# Turning a rounded numerical certificate into a proof: 5 electrons in 4 orbitals of NO at 1.35 Å

NO, with its nuclei 1.35 Å apart along z. We keep 5 electrons in 4 localized ROHF/cc-pVDZ orbitals of the doublet, and freeze the other 10. Filled in the mean field: 1 = s(O), 2 = πy(N–O). Half filled: 3 = πx*(N–O). Empty: 4 = πy*(N–O). Only the repulsion integrals that round to at least 20 millihartree in size are kept, and the mean field of the others is included in h.

H = Σ h_pq E_pq + ½ Σ (pq|rs) (E_pq E_rs − δ_qr E_ps), where E_pq = a†_p↑ a_q↑ + a†_p↓ a_q↓. It is defined by these rounded integrals, in millihartree, with h_pq = h_qp and (pq|rs) = (qp|rs) = (rs|pq). Any others are zero.
h11 = −3405, h22 = −2682, h33 = −2190, h44 = −2289, h24 = 346
(11|11) = 871, (11|22) = 585, (11|33) = 385, (11|44) = 485, (22|22) = 570, (22|33) = 463, (22|44) = 535, (33|33) = 648, (33|44) = 555, (44|44) = 599
(12|12) = 80, (13|13) = 27, (14|14) = 56, (24|24) = 182, (34|34) = 25
(11|24) = −215, (22|24) = −78, (33|24) = 95, (44|24) = 39
(12|14) = −66

Proved bounds are rounded outwards, and the gaps between them come from the printed numbers. Means, estimates and other approximate numbers below are rounded one at a time, so a list of them can miss its exact total in the last digit, and one that shows as zero may just be small.

Let E be the lowest energy of 5 electrons with total spin 1/2. A numerical solver can find a sum of squares that nearly equals H − L, but its output is inexact, so it proves nothing as it stands. The aim is to repair it while giving up as little of L as possible. We keep very few digits here, so that the cost of each step shows.

## A trial state

H is small enough to diagonalize numerically, so we use the ground state and its energy to choose a short trial state, allowing up to nine configurations and 30 determinants in all. For an upper bound, mix these configurations, where |22↑0⟩ means a†_1↑ a†_1↓ a†_2↑ a†_2↓ a†_3↑ acting on the vacuum, and so on:
φ1 = |22↑0⟩
φ2 = |20↑2⟩
φ3 = |2↑↑↓⟩ − |2↓↑↑⟩
φ4 = |02↑2⟩
The determinant |22↑0⟩ has the energy −2·3405 − 2·2682 − 2190 + 871 + 570 + 4·585 + 2·385 + 2·463 − 2·80 − 27 = −9074. By the Slater–Condon rules, the lower triangle of ⟨φi|H + 9074|φj⟩ is
φ1: 0
φ2: 182, 622
φ3: 2, −232, 887
φ4: 56, 80, −132, 1898
Take ψ = 50 φ1 − 15 φ2 − 4 φ3 − φ4. Then ⟨ψ|H + 9074|ψ⟩ = −149856 and ⟨ψ|ψ⟩ = 2758, so E ≤ −9074 − 149856/2758 ≤ −9128.3.

## The solver's answer

Let e_pqrs = E_pq E_rs − δ_qr E_ps, n_p = E_pp and T_pq = E_pq + E_qp, with numbers in place of subscripts, as in e1123, let N count the electrons, and let S² be the square of their total spin. P_pp = a_p↓ a_p↑ and P_pq = a_q↓ a_p↑ + a_p↓ a_q↑ remove singlet pairs. R_pq = (√2 a_q↑ a_p↑, a_q↓ a_p↑ + a_q↑ a_p↓, √2 a_q↓ a_p↓) removes a triplet pair. S_pq = ½ a_p† σ a_q, with σ the Pauli matrices, is a spin vector. Products of vectors are summed over their components. We give the solver a small penalty, refined over three runs, that favours using fewer operators. The solver says that H − L ≈ Σ G_XY X†Y + Z, with L = −9129.3, where
Z = (N − 5)(−1002 + 81 n1 + 172 n2 + 299 n3 + 250 n4 + 89 T24) − 16(S² − 0.75)
vanishes on the states in question. G should be positive semidefinite, which would make the first part a sum of squares. It has these blocks, shown by their lower triangles.

Block 1:
P11: 0
P22: 1, 13
P33: 0, 8, 5
P44: 3, 42, 27, 142
P24: 0, −2, −1, −6, 0

Block 2:
P11†: 685
P22†: 119, 517
P33†: 27, −8, 1
P44†: 40, 130, −2, 33
P24†: −69, −161, 1, −41, 52

Block 3:
P12†: 80
P14†: −63, 50

Block 4:
R12†: 262
R14†: −202, 156

Block 5:
n1: 0
n2: 1, 1
E24: −1, −2, 2
n3: −2, −4, 5, 11
E42: 0, −1, 1, 1, 0
n4: 1, 1, −1, −3, 0, 1

Block 6:
E12: 246
E14: −187, 181
E21: −17, 13, 1
E41: −5, 5, 0, 0

Block 7:
E13: 10

Block 8:
S11: 0
S22: −10, 220
S24: 2, −32, 7
S33: −1, 16, −3, 1
S42: −2, 34, −6, 3, 6
S44: 6, −114, 21, −9, −19, 68

Block 9:
S12: 48
S14: 74, 117
S21: 4, 6, 0
S41: −1, −2, 0, 0

## What is wrong with it

First, the identity isn't exact. To find the error ε = H − L − Z − Σ G X†Y, put everything in normal order, using
P_pr†P_qs = e_pqrs + e_psrq, halved for each P with two equal indices
R_pr†R_qs = e_pqrs − e_psrq
E_qp†E_rs = e_pqrs + δ_qr E_ps
S_qp†S_rs = ¾ δ_qr E_ps − ¼ e_pqrs − ½ e_psrq
The adjoints of P and R give the same two-electron terms, along with one-electron terms and constants from their commutators. An operator and its adjoint have the same mean in a real state, so we count them together. For example, here are a few coefficients in H, less those in Z and in each block that has them:
e1122: 585 − 261 − 80 − 262 − 2 − 5 + 24 = −1
e1144: 485 − 339 − 50 − 156 − 2 + 3 + 58.5 = −0.5
e1221: 80 − 16 − 80 + 262 − 247 − 10 + 12 = 1
e1441: 56 − 16 − 50 + 156 − 181 + 6 + 29.25 = 0.25
e3333: 324 − 311 − 2.5 − 0.5 − 11 + 0.75 = −0.25
Altogether,
ε = −0.7 + E11 + 2.5 E22 + 5.5 E24 − 0.75 E33 − e1122 − 2 e1124 + 0.5 e1133 − 0.5 e1144 − 2.5 e1214 + e1221 + e1241 + 0.25 e1441 + e2224 + 0.5 e2244 − e2424 + 1.25 e2442 − e2444 − 0.25 e3333 − 0.5 e3344

Second, an optimal G has eigenvalues at zero, and rounding pushes some of them below it. The blocks' lowest eigenvalues, rounded down and checked exactly, are −0.76, −0.64, 0.23, 0.16, −1.12, −0.51, 10, −0.65 and −0.36.

## The crudest repair

The mean of each E is at most 2 in size, and that of each e at most 4. Adding up the sizes of the coefficients gives ε ≥ −0.7 − 2·9.75 − 4·14.25 = −77.2. A block whose lowest eigenvalue is −η is at least −η Σ X†X, and each X†X is at most its largest eigenvalue:
block 1: Σ X†X ≤ 1 + 1 + 1 + 1 + 2 = 6
block 2: Σ X†X ≤ 1 + 1 + 1 + 1 + 2 = 6
block 5: Σ X†X ≤ 4 + 4 + 2 + 4 + 2 + 4 = 20
block 6: Σ X†X ≤ 2 + 2 + 2 + 2 = 8
block 8: Σ X†X ≤ 0.75 + 0.75 + 1.5 + 0.75 + 1.5 + 0.75 = 6
block 9: Σ X†X ≤ 1.5 + 1.5 + 1.5 + 1.5 = 6
So E ≥ −9129.3 − 77.2 − 6·0.76 − 6·0.64 − 20·1.12 − 8·0.51 − 6·0.65 − 6·0.36 = −9247.44.

## Using the number of pairs

That allows every term of ε to be as bad as the limits of 2 and 4 permit, all at once, although its mean in ψ is only about 1.1. A better way is to treat ε like a Hamiltonian. For a fixed number of particles it is a constant plus a sum over pairs, with its one-particle part shared among each particle's partners. So it is at least that constant, plus the number of singlet pairs times the lowest singlet eigenvalue of that two-particle matrix, and the same for triplets. Here the electrons form 4 singlet and 6 triplet pairs, and the 3 holes 1.5 and 1.5. With the eigenvalues rounded down,
by electrons, ε ≥ −0.7 − 4·1.33 − 6·1.69 = −16.16
by holes, ε ≥ −4.7 + 1.5·0.28 − 1.5·1.38 = −6.35

The same method applies to the sum of the terms −η Σ X†X, whose mean in ψ is about −17.5. By electrons, it is at least −3.84 − 4·5.43 − 6·0.93 = −31.14. By holes, it is at least −22.48 − 1.5·2.06 + 1.5·2.81 = −21.355. So E ≥ −9129.3 − 6.35 − 21.355 = −9157.005.

## Letting the pair blocks absorb the errors

An error only matters in the directions where G is nearly zero. Elsewhere G can absorb it for nothing. The blocks of P and R are themselves a two-particle matrix for electrons, and those of their adjoints are one for holes. So add ε, and the terms −η Σ X†X of all the other blocks, to one of these before taking its lowest eigenvalues.
With block 1, by electrons, the sum is at least −4.54 − 4·4.39 − 6·1.94 = −33.74.
With blocks 2, 3 and 4, by holes, the sum is at least −27.18 + 1.5·1.5 + 1.5·2.82 = −20.7.
So E ≥ −9129.3 − 20.7 = −9150.
We try the remaining repairs only by holes.

## Raising only the cheap diagonal entries

Adding η to every diagonal entry of a block costs η times the mean of Σ X†X. It may be cheaper to raise only the entries that its negative directions need, and among those to prefer an X†X with a small mean in ψ.
In block 1 the means are about 1.00, 0.91, 0.00, 0.08 and 0.02. Adding 0.4 for P11, 1.9 for P33 and 1 for P24 makes it positive.
In block 5 the means are about 4.00, 3.64, 0.19, 1.00, 1.84 and 0.34. Adding 1 for n1, 1.2 for n2, 1.8 for E24, 1.4 for E42 and 1.2 for n4 makes it positive.
In block 6 the means are about 0.00, 0.00, 0.17 and 1.82. Adding 1.1 for E21 and 0.3 for E41 makes it positive.
In block 8 the means are about 0.00, 0.01, 0.12, 0.75, 1.36 and 0.01. Adding 0.9 for S11, 0.2 for S24 and 0.6 for S33 makes it positive.
In block 9 the means are about 0.00, 0.00, 0.13 and 1.37. Adding 0.5 for S21 and 0.2 for S41 makes it positive.
With these in place of the terms in η, the sum by holes is at least −22.6 + 1.5·0.27 + 1.5·2.29 = −18.76. So E ≥ −9129.3 − 18.76 = −9148.06.

## Writing out the squares instead

Another way to make a block positive is to write it as explicit squares. Complete the square on its largest diagonal entry, round the coefficients, and repeat until only rounding errors are left. Squares are positive however they are rounded, and what is left of the block joins ε.
block 1: 142|P44 + 0.02 P11 + 0.3 P22 + 0.19 P33 − 0.04 P24|²
block 5: 11|n3 − 0.18 n1 − 0.36 n2 + 0.45 E24 + 0.09 E42 − 0.27 n4|²
block 6: 246|E12 − 0.76 E14 − 0.07 E21 − 0.02 E41|² + 38.9|E14 + 0.03 E41|²
block 8: 220|S22 − 0.05 S11 − 0.15 S24 + 0.07 S33 + 0.15 S42 − 0.52 S44|² + 8.51|S44 + 0.03 S11 + 0.45 S24 − 0.12 S33 − 0.22 S42|²
block 9: 117|S14 + 0.63 S12 + 0.05 S21 − 0.02 S41|² + 1.56|S12 + 0.2 S21 + 0.3 S41|²
With no terms in η, the sum by holes is then at least −2.7058 − 1.5·1.26 = −4.5958. So E ≥ −9129.3 − 4.5958 = −9133.8958.

## What each repair costs

| repair | loss from L, in millihartree |
| --- | --- |
| adding up the sizes | 118 |
| counting pairs | 27.7 |
| absorbing the errors | 20.7 |
| raising only the cheap entries | 18.8 |
| writing out the squares | 4.60 |

## Result

So, rounding outwards, −9133.9 ≤ E ≤ −9128.3 is proved for this Hamiltonian. The window is 5.6 millihartree wide. Diagonalizing in floating point gives E ≈ −9128.4, which isn't part of the proof.

# The same method for 5 electrons in 4 orbitals of NO at 1.95 Å

NO, with its nuclei 1.95 Å apart along z. We keep 5 electrons in 4 localized ROHF/cc-pVDZ orbitals of the doublet, and freeze the other 10. Filled in the mean field: 1 = s(O), 2 = py(O). Half filled: 3 = px(N). Empty: 4 = py(N). Only the repulsion integrals that round to at least 20 millihartree in size are kept, and the mean field of the others is included in h.

H = Σ h_pq E_pq + ½ Σ (pq|rs) (E_pq E_rs − δ_qr E_ps), where E_pq = a†_p↑ a_q↑ + a†_p↓ a_q↓. It is defined by these rounded integrals, in millihartree, with h_pq = h_qp and (pq|rs) = (qp|rs) = (rs|pq). Any others are zero.
h11 = −3607, h22 = −2894, h33 = −1673, h44 = −1701, h24 = 157
(11|11) = 803, (11|22) = 754, (11|33) = 263, (11|44) = 268, (22|22) = 764, (22|33) = 266, (22|44) = 275, (33|33) = 721, (33|44) = 646, (44|44) = 717
(12|12) = 152, (34|34) = 36
(11|24) = −75, (22|24) = −76, (33|24) = 46, (44|24) = 53
(12|14) = −23

Let E be the lowest energy of 5 electrons with total spin 1/2.

## A trial state

H is small enough to diagonalize numerically, so we use the ground state and its energy to choose a short trial state, allowing up to nine configurations and 30 determinants in all. For an upper bound, mix these configurations, where |220↑⟩ means a†_1↑ a†_1↓ a†_2↑ a†_2↓ a†_4↑ acting on the vacuum, and so on:
φ1 = |220↑⟩
φ2 = |2↑02⟩
The determinant |220↑⟩ has the energy −2·3607 − 2·2894 − 1701 + 803 + 764 + 4·754 + 2·268 + 2·275 − 2·152 = −9338. By the Slater–Condon rules, the lower triangle of ⟨φi|H + 9338|φj⟩ is
φ1: 0
φ2: −7, 326
Take ψ = 50 φ1 + φ2. Then ⟨ψ|H + 9338|ψ⟩ = −374 and ⟨ψ|ψ⟩ = 2501, so E ≤ −9338 − 374/2501 ≤ −9338.1.

## The solver's answer

The solver says that H − L ≈ Σ G_XY X†Y + Z, with L = −9338.2, where
Z = (N − 5)(−1323 + 310 n1 + 150 n2 + 122 n3 + 135 n4 + 9 T24) − 33(S² − 0.75)
vanishes on the states in question. G should be positive semidefinite, which would make the first part a sum of squares. It has these blocks, shown by their lower triangles.

Block 1:
P33: 66
P44: 36, 20
P24: 1, 0, 0

Block 2:
P34: 3

Block 3:
P11†: 21
P22†: 92, 410
P44†: 0, −1, 0
P24†: −19, −86, 0, 18

Block 4:
P12†: 31
P14†: −2, 0

Block 5:
P13†: 4

Block 6:
R12†: 275
R14†: −42, 38

Block 7:
R13†: 38

Block 8:
R24†: 9

Block 9:
n1: 72
n2: −14, 3
E24: −23, 4, 7
n3: −114, 22, 36, 181
E42: −1, 0, 0, 2, 0
n4: −116, 23, 37, 185, 2, 189

Block 10:
E12: 362
E14: −31, 3
E21: 30, −3, 2
E41: −1, 0, 0, 0

Block 11:
S11: 20
S22: 2, 0
S24: 64, 5, 198
S33: −1, 0, −2, 0
S44: −2, 0, −6, 0, 0

Block 12:
S23: 133
S34: 1, 0
S43: 3, 0, 0

## What is wrong with it

First, the identity isn't exact.
For example, here are a few coefficients in H, less those in Z and in each block that has them:
e1111: 401.5 − 334.75 − 10.5 − 72 + 15 = −0.75
e1122: 754 − 476.5 − 31 − 275 + 28 + 1 = 0.5
e1221: 152 − 33 − 31 + 275 − 364 + 2 = 1
e2244: 275 − 301.5 − 18 − 9 − 46 + 99 = −0.5
e2442: −33 − 18 + 9 − 7 + 49.5 = 0.5
Altogether,
ε = 1.45 + 0.75 E11 − 0.25 E22 + 0.5 E24 − 1.75 E44 − 0.75 e1111 + 0.5 e1122 − 0.5 e1144 + e1221 − 0.75 e2222 + 1.5 e2224 − 0.5 e2244 + 0.25 e2332 − 0.5 e2334 − 0.5 e2343 + e2424 + 0.5 e2442 + e2444 − 0.25 e3333 − 0.5 e3344 − 0.25 e4444

Second, an optimal G has eigenvalues at zero, and rounding pushes some of them below it. The blocks' lowest eigenvalues, rounded down and checked exactly, are −0.37, 3, −0.39, −0.13, 4, 30.77, 38, 9, −0.89, −0.68, −0.97 and −0.08.

## The crudest repair

Adding up the sizes of the coefficients gives ε ≥ 1.45 − 2·3.25 − 4·10.25 = −46.05. A block whose lowest eigenvalue is −η is at least −η Σ X†X, and each X†X is at most its largest eigenvalue:
block 1: Σ X†X ≤ 1 + 1 + 2 = 4
block 3: Σ X†X ≤ 1 + 1 + 1 + 2 = 5
block 4: Σ X†X ≤ 2 + 2 = 4
block 9: Σ X†X ≤ 4 + 4 + 2 + 4 + 2 + 4 = 20
block 10: Σ X†X ≤ 2 + 2 + 2 + 2 = 8
block 11: Σ X†X ≤ 0.75 + 0.75 + 1.5 + 0.75 + 0.75 = 4.5
block 12: Σ X†X ≤ 1.5 + 1.5 + 1.5 = 4.5
So E ≥ −9338.2 − 46.05 − 4·0.37 − 5·0.39 − 4·0.13 − 20·0.89 − 8·0.68 − 4.5·0.97 − 4.5·0.08 = −9416.165.

## Using the number of pairs

That allows every term of ε to be as bad as the limits of 2 and 4 permit, all at once, although its mean in ψ is only about −4.9. A better way is to treat ε like a Hamiltonian. Here the electrons form 4 singlet and 6 triplet pairs, and the 3 holes 1.5 and 1.5. With the eigenvalues rounded down,
by electrons, ε ≥ 1.45 − 4·2.61 − 6·1.5 = −17.99
by holes, ε ≥ −12.55 + 1.5·0.25 + 1.5·1.64 = −9.715

The same method applies to the sum of the terms −η Σ X†X, whose mean in ψ is about −10.7. By electrons, it is at least −2.47 − 4·3.91 − 6·1.17 = −25.13. By holes, it is at least −15.72 − 1.5·2.07 + 1.5·1.12 = −17.145. So E ≥ −9338.2 − 9.715 − 17.145 = −9365.06.

## Letting the pair blocks absorb the errors

The blocks of P and R are themselves a two-particle matrix for electrons, and those of their adjoints are one for holes. So add ε, and the terms −η Σ X†X of all the other blocks, to one of these before taking its lowest eigenvalues.
With blocks 1 and 2, by electrons, the sum is at least −1.02 − 4·4.85 − 6·2.21 = −33.68.
With blocks 3, 4, 5, 6, 7 and 8, by holes, the sum is at least −28.27 + 1.5·0.83 + 1.5·3.26 = −22.135.
So E ≥ −9338.2 − 22.135 = −9360.335.
We try the remaining repairs only by holes.

## Raising only the cheap diagonal entries

In block 1 the means are about 0.00, 0.00 and 1.00. Adding 1.2 for P44 and 0.3 for P24 makes it positive.
In block 9 the means are about 4.00, 4.00, 0.00, 0.00, 1.00 and 1.00. Adding 0.2 for n2, 4.1 for E24, 2.7 for n3 and 0.7 for E42 makes it positive.
In block 10 the means are about 0.00, 0.00, 0.00 and 1.00. Adding 0.2 for E14, 1 for E21 and 0.1 for E41 makes it positive.
In block 11 the means are about 0.00, 0.00, 0.00, 0.00 and 0.75. Adding 1.6 for S11, 1 for S22, 0.6 for S33 and 0.3 for S44 makes it positive.
In block 12 the means are about 0.00, 0.75 and 0.00. Adding 0.1 for S34 and 0.2 for S43 makes it positive.
With these in place of the terms in η, the sum by holes is at least −25.95 − 1.5·3.23 + 1.5·3.58 = −25.425. So E ≥ −9338.2 − 25.425 = −9363.625.

## Writing out the squares instead

block 1: 66|P33 + 0.55 P44 + 0.02 P24|²
block 9: 189|n4 − 0.61 n1 + 0.12 n2 + 0.2 E24 + 0.98 n3 + 0.01 E42|² + 1.67|n1 − 0.1 n2 + 0.03 E24 − 0.61 n3 + 0.09 E42|²
block 10: 362|E12 − 0.09 E14 + 0.08 E21|²
block 11: 198|S24 + 0.32 S11 + 0.03 S22 − 0.01 S33 − 0.03 S44|²
block 12: 133|S23 + 0.01 S34 + 0.02 S43|²
With no terms in η, the sum by holes is then at least −23.525188 + 1.5·2.09 + 1.5·3.51 = −15.125188. So E ≥ −9338.2 − 15.125188 = −9353.325188.

## What each repair costs

| repair | loss from L, in millihartree |
| --- | --- |
| adding up the sizes | 78.0 |
| counting pairs | 26.9 |
| absorbing the errors | 22.1 |
| raising only the cheap entries | 25.4 |
| writing out the squares | 15.1 |

## Result

So, rounding outwards, −9353.4 ≤ E ≤ −9338.1 is proved for this Hamiltonian. The window is 15.3 millihartree wide. Diagonalizing in floating point gives E ≈ −9338.2, which isn't part of the proof.

# The same method for 5 electrons in 4 orbitals of NO at 2.30 Å

NO, with its nuclei 2.30 Å apart along z. We keep 5 electrons in 4 localized ROHF/cc-pVDZ orbitals of the doublet, and freeze the other 10. Filled in the mean field: 1 = s(O), 2 = py(O). Half filled: 3 = px(N). Empty: 4 = py(N). Only the repulsion integrals that round to at least 20 millihartree in size are kept, and the mean field of the others is included in h.

H = Σ h_pq E_pq + ½ Σ (pq|rs) (E_pq E_rs − δ_qr E_ps), where E_pq = a†_p↑ a_q↑ + a†_p↓ a_q↓. It is defined by these rounded integrals, in millihartree, with h_pq = h_qp and (pq|rs) = (qp|rs) = (rs|pq). Any others are zero.
h11 = −3618, h22 = −2928, h33 = −1478, h44 = −1483, h24 = 91
(11|11) = 801, (11|22) = 768, (11|33) = 224, (11|44) = 225, (22|22) = 793, (22|33) = 222, (22|44) = 223, (33|33) = 715, (33|44) = 648, (44|44) = 728
(12|12) = 157, (34|34) = 37
(11|24) = −30, (22|24) = −31, (44|24) = 20

Let E be the lowest energy of 5 electrons with total spin 1/2.

## A trial state

H is small enough to diagonalize numerically, so we use the ground state and its energy to choose a short trial state, allowing up to nine configurations and 30 determinants in all. For an upper bound, mix these configurations, where |220↑⟩ means a†_1↑ a†_1↓ a†_2↑ a†_2↓ a†_4↑ acting on the vacuum, and so on:
φ1 = |220↑⟩
φ2 = |2↑02⟩
The determinant |220↑⟩ has the energy −2·3618 − 2·2928 − 1483 + 801 + 793 + 4·768 + 2·225 + 2·223 − 2·157 = −9327. By the Slater–Condon rules, the lower triangle of ⟨φi|H + 9327|φj⟩ is
φ1: 0
φ2: −20, 451
Take ψ = 20 φ1 + φ2. Then ⟨ψ|H + 9327|ψ⟩ = −349 and ⟨ψ|ψ⟩ = 401, so E ≤ −9327 − 349/401 ≤ −9327.8.

## The solver's answer

The solver says that H − L ≈ Σ G_XY X†Y + Z, with L = −9327.9, where
Z = (N − 5)(−1361 + 301 n1 + 221 n2 + 70 n3 + 75 n4 − 14 T24) − 67(S² − 0.75)
vanishes on the states in question. G should be positive semidefinite, which would make the first part a sum of squares. It has these blocks, shown by their lower triangles.

Block 1:
P33: 40
P44: 37, 35
P24: 1, 1, 0

Block 2:
P34: 1

Block 3:
R23: 0
R34: 2, 30

Block 4:
P11†: 4
P22†: 26, 249
P44†: 0, −2, 0
P24†: 0, −11, 0, 1

Block 5:
R12†: 232
R14†: 2, 69

Block 6:
R13†: 69

Block 7:
n1: 72
n2: −9, 1
E24: −8, 1, 1
n3: −125, 16, 13, 217
E42: −5, 1, 1, 9, 0
n4: −127, 16, 13, 220, 9, 222

Block 8:
E12: 313
E14: 13, 1
E21: 65, 3, 14
E41: −3, 0, −1, 0

Block 9:
S11: 34
S22: 4, 1
S24: 21, 11, 279
S33: −2, 0, −3, 0
S44: −1, −1, −13, 0, 1

Block 10:
S23: 269
S34: 2, 0
S43: 14, 0, 1

## What is wrong with it

First, the identity isn't exact.
For example, here are a few coefficients in H, less those in Z and in each block that has them:
e1133: 224 − 404.5 − 69 + 250 − 1 = −0.5
e2222: 396.5 − 271.25 − 124.5 − 1 + 0.75 = 0.5
e2433: 28 + 4 − 44 − 1.5 + 14 = 0.5
e3344: 648 − 178.5 − 1 − 30 − 440 + 0.5 = −1
e3443: 37 − 67 − 1 + 30 + 0.25 = −0.75
Altogether,
ε = −2.35 − 0.25 E11 − 1.5 E22 − 2.5 E24 + 0.75 E33 + 2.25 E44 + 0.75 e1111 + 0.5 e1122 + 0.5 e1124 − 0.5 e1133 + e1212 − e1221 + e1241 + 0.5 e2222 + 0.5 e2224 − 0.5 e2244 + 0.25 e2332 + e2343 + 0.5 e2433 − 0.25 e2442 + 2.5 e2444 + 0.25 e3333 − e3344 − 0.75 e3443

Second, an optimal G has eigenvalues at zero, and rounding pushes some of them below it. The blocks' lowest eigenvalues, rounded down and checked exactly, are −0.04, 1, −0.14, −0.41, 68.97, 69, −1.02, −0.31, −0.32 and −0.05.

## The crudest repair

Adding up the sizes of the coefficients gives ε ≥ −2.35 − 2·7.25 − 4·13.25 = −69.85. A block whose lowest eigenvalue is −η is at least −η Σ X†X, and each X†X is at most its largest eigenvalue:
block 1: Σ X†X ≤ 1 + 1 + 2 = 4
block 3: Σ X†X ≤ 6 + 6 = 12
block 4: Σ X†X ≤ 1 + 1 + 1 + 2 = 5
block 7: Σ X†X ≤ 4 + 4 + 2 + 4 + 2 + 4 = 20
block 8: Σ X†X ≤ 2 + 2 + 2 + 2 = 8
block 9: Σ X†X ≤ 0.75 + 0.75 + 1.5 + 0.75 + 0.75 = 4.5
block 10: Σ X†X ≤ 1.5 + 1.5 + 1.5 = 4.5
So E ≥ −9327.9 − 69.85 − 4·0.04 − 12·0.14 − 5·0.41 − 20·1.02 − 8·0.31 − 4.5·0.32 − 4.5·0.05 = −9426.185.

## Using the number of pairs

That allows every term of ε to be as bad as the limits of 2 and 4 permit, all at once, although its mean in ψ is only about 2.1. A better way is to treat ε like a Hamiltonian. Here the electrons form 4 singlet and 6 triplet pairs, and the 3 holes 1.5 and 1.5. With the eigenvalues rounded down,
by electrons, ε ≥ −2.35 − 4·1.47 − 6·0.45 = −10.93
by holes, ε ≥ 0.65 − 1.5·2.1 − 1.5·1.5 = −4.75

The same method applies to the sum of the terms −η Σ X†X, whose mean in ψ is about −10.8. By electrons, it is at least −2.05 − 4·3.66 − 6·1.11 = −23.35. By holes, it is at least −18.16 − 1.5·0.89 + 1.5·2.4 = −15.895. So E ≥ −9327.9 − 4.75 − 15.895 = −9348.545.

## Letting the pair blocks absorb the errors

The blocks of P and R are themselves a two-particle matrix for electrons, and those of their adjoints are one for holes. So add ε, and the terms −η Σ X†X of all the other blocks, to one of these before taking its lowest eigenvalues.
With blocks 1, 2 and 3, by electrons, the sum is at least −4.4 − 4·4.4 − 6·1.48 = −30.88.
With blocks 4, 5 and 6, by holes, the sum is at least −17.51 − 1.5·1.81 + 1.5·2.47 = −16.52.
So E ≥ −9327.9 − 16.52 = −9344.42.
We try the remaining repairs only by holes.

## Raising only the cheap diagonal entries

In block 1 the means are about 0.00, 0.00 and 1.00. Adding 0.1 for P24 makes it positive.
In block 3 the means are about 0.00 and 0.00. Adding 0.2 for R23 makes it positive.
In block 7 the means are about 4.00, 3.99, 0.00, 0.00, 1.00 and 1.01. Adding 0.4 for n1, 0.4 for n2, 3.6 for E24, 0.6 for n3, 1.1 for E42 and 1.6 for n4 makes it positive.
In block 8 the means are about 0.00, 0.00, 0.00 and 1.00. Adding 0.2 for E14, 0.9 for E21 and 0.3 for E41 makes it positive.
In block 9 the means are about 0.00, 0.00, 0.00, 0.00 and 0.75. Adding 0.5 for S22 and 0.3 for S33 makes it positive.
In block 10 the means are about 0.00, 0.75 and 0.00. Adding 0.1 for S34 makes it positive.
With these in place of the terms in η, the sum by holes is at least −12.75 − 1.5·5.48 − 1.5·0.72 = −22.05. So E ≥ −9327.9 − 22.05 = −9349.95.

## Writing out the squares instead

block 1: 40|P33 + 0.93 P44 + 0.03 P24|²
block 3: 30|R34 + 0.07 R23|²
block 7: 222|n4 − 0.57 n1 + 0.07 n2 + 0.06 E24 + 0.99 n3 + 0.04 E42|²
block 8: 313|E12 + 0.04 E14 + 0.21 E21 − 0.01 E41|²
block 9: 279|S24 + 0.08 S11 + 0.04 S22 − 0.01 S33 − 0.05 S44|² + 32.2|S11 + 0.1 S22 − 0.06 S33|²
block 10: 269|S23 + 0.01 S34 + 0.05 S43|²
With no terms in η, the sum by holes is then at least 4.6512 − 1.5·3.22 − 1.5·1.57 = −2.5338. So E ≥ −9327.9 − 2.5338 = −9330.4338.

## What each repair costs

| repair | loss from L, in millihartree |
| --- | --- |
| adding up the sizes | 98.3 |
| counting pairs | 20.6 |
| absorbing the errors | 16.5 |
| raising only the cheap entries | 22.1 |
| writing out the squares | 2.53 |

## Result

So, rounding outwards, −9330.5 ≤ E ≤ −9327.8 is proved for this Hamiltonian. The window is 2.7 millihartree wide. Diagonalizing in floating point gives E ≈ −9327.9, which isn't part of the proof.